Magnetization steps of spins 1/2 on an octagonal antiprism

All 16 sites have spin s = 1/2. H = Σ J Sᵢ·Sⱼ over 32 bonds:
J = 1 on the path 1–2–…–16, 1–8, 1–9, 1–10, 2–10, 2–11, 3–11, 3–12, 4–12, 4–13, 5–13, 5–14, 6–14, 6–15, 7–15, 7–16, 8–16, 9–16
Bound the lowest energy E(S) of each total spin. With M the total Sᶻ, which M are provably the ground state's in H − hM?

Bounds on E(S) are rounded outwards (lower ones down, upper ones up), and the largest ε is rounded up. Gaps, steps and percentages come from the printed numbers.

The polarized state has E(8) = 32×0.25 = 8. A magnon Σ uᵢS⁻ᵢ lowers this by ε if εuᵢ = Σⱼ J sⱼ(uᵢ − uⱼ). Here Σⱼ J sⱼ is 2 on every site, which leads to ε(ε − 2)(ε − 3)²(ε² − 4ε + 7/2)²(ε⁴ − 8ε³ + 22ε² − 23ε + 47/8)² = 0. The largest ε is the top root of ε⁴ − 8ε³ + 22ε² − 23ε + 47/8, just under 3.0898 (2-fold). Magnons are bosons whose hard cores and SᶻSᶻ repulsion (J > 0) only raise the energy, so E(8 − k) ≥ 8 − 3.0898k, and ε is the saturation field.

For S = 3, split H − 3.25M into solvable pieces and their symmetry images, whose minima add up to a lower bound. S(A) sums the spins on the sites A, and a ⊗ b → c gives the sizes of two spins and of their sum. M′ is a piece's own M:
  0.5 S₁·S₂ − 0.5M′ is least at 1/2 ⊗ 1/2 → 0: 0.5×(−0.75) − 0.5×0 = −0.375 [16 images]
  0.25 S(1,2,10)² − 0.75M′ is least at spin 1/2: 0.25×0.75 − 0.75×(1/2) = −0.1875 [16 images]
Bonds in several pieces get their full J: 2×0.5 = 1 on 1–2, 1–9 (and bonds equivalent by symmetry). The pieces' fields total 3×0.75 + 2×0.5 = 3.25 on every site. Subtract the squares' s(s+1) terms, 9. The sum is −16×0.375 − 16×0.1875 − 9 = −18, so at M = S, E(S) ≥ −18 + 3.25S.

A moment bound minimizes ⟨H⟩ requiring only ⟨O†O⟩ ≥ 0 for spin polynomials O of a given degree (at degree 3, scalars and vectors on connected sites), and that S² acts as S(S+1) in the moments used. From degree 2 it also uses two facts about a sector's lowest state: ⟨[H, Sᵢ·Sⱼ×Sₖ]⟩ = 0, and ⟨[O, [H, O]]⟩ ≥ 0 for O = Σ c Sᵢ·Sⱼ. At S = 3 the sizes are 8 (<0.1 s), 220 (0.4 s) and 833 (2 s) moments. Certified bounds on E(S), with the pieces retuned for each S:
S | multiplets | magnons ≥ | pieces ≥ | degree 1 ≥ | degree 2 ≥ | degree 3 ≥ | trial ≤
7 | 15 | 4.910 | 4.750 | −2.264 | 4.725 | 4.904 | 4.911
6 | 104 | 1.820 | 1.500 | −4.967 | 1.592 | 1.845 | 1.907
5 | 440 | −1.270 | −1.750 | −7.285 | −1.193 | −0.922 | −0.724
4 | 1260 | −4.360 | −5.000 | −9.216 | −3.562 | −3.306 | −3.020
3 | 2548 | −7.449 | −8.250 | −10.761 | −5.466 | −5.280 | −4.877
2 | 3640 | −10.539 | −10.000 | −11.919 | −6.876 | −6.704 | −6.474
1 | 3432 | −13.629 | −10.000 | −12.692 | −7.709 | −7.536 | −7.239
0 | 1430 | −16.719 | −10.000 | −13.078 | −8.042 | −7.882 | −7.766

Relative to the spectrum's width, about 8 + 7.766 = 15.766, the worst gaps to the trial energies are 57% for magnons (at S = 0), 22% for pieces (at S = 2), 46% for degree 1 (at S = 7), 3.7% for degree 2 (at S = 3) and 2.6% for degree 3 (at S = 3).

M = S is lowest wherever its trial energy − hS is below the lower bound − hS′ of every other spin S′. That proves these steps below saturation:
  M = 0 between h = 0 and −7.536 + 7.766 = 0.23
  M = 2 between h = −6.474 + 7.536 = 1.062 and −5.28 + 6.474 = 1.194
  M = 6 between h = 1.907 + 0.922 = 2.829 and 4.91 − 1.907 = 3.003
  M = 7 between h = 4.911 − 1.845 = 3.066 and 8 − 4.911 = 3.089
The widest of these, at M = 0, spans 7.4% of the saturation field. The table leaves M = 1, 3, 4 and 5 undecided.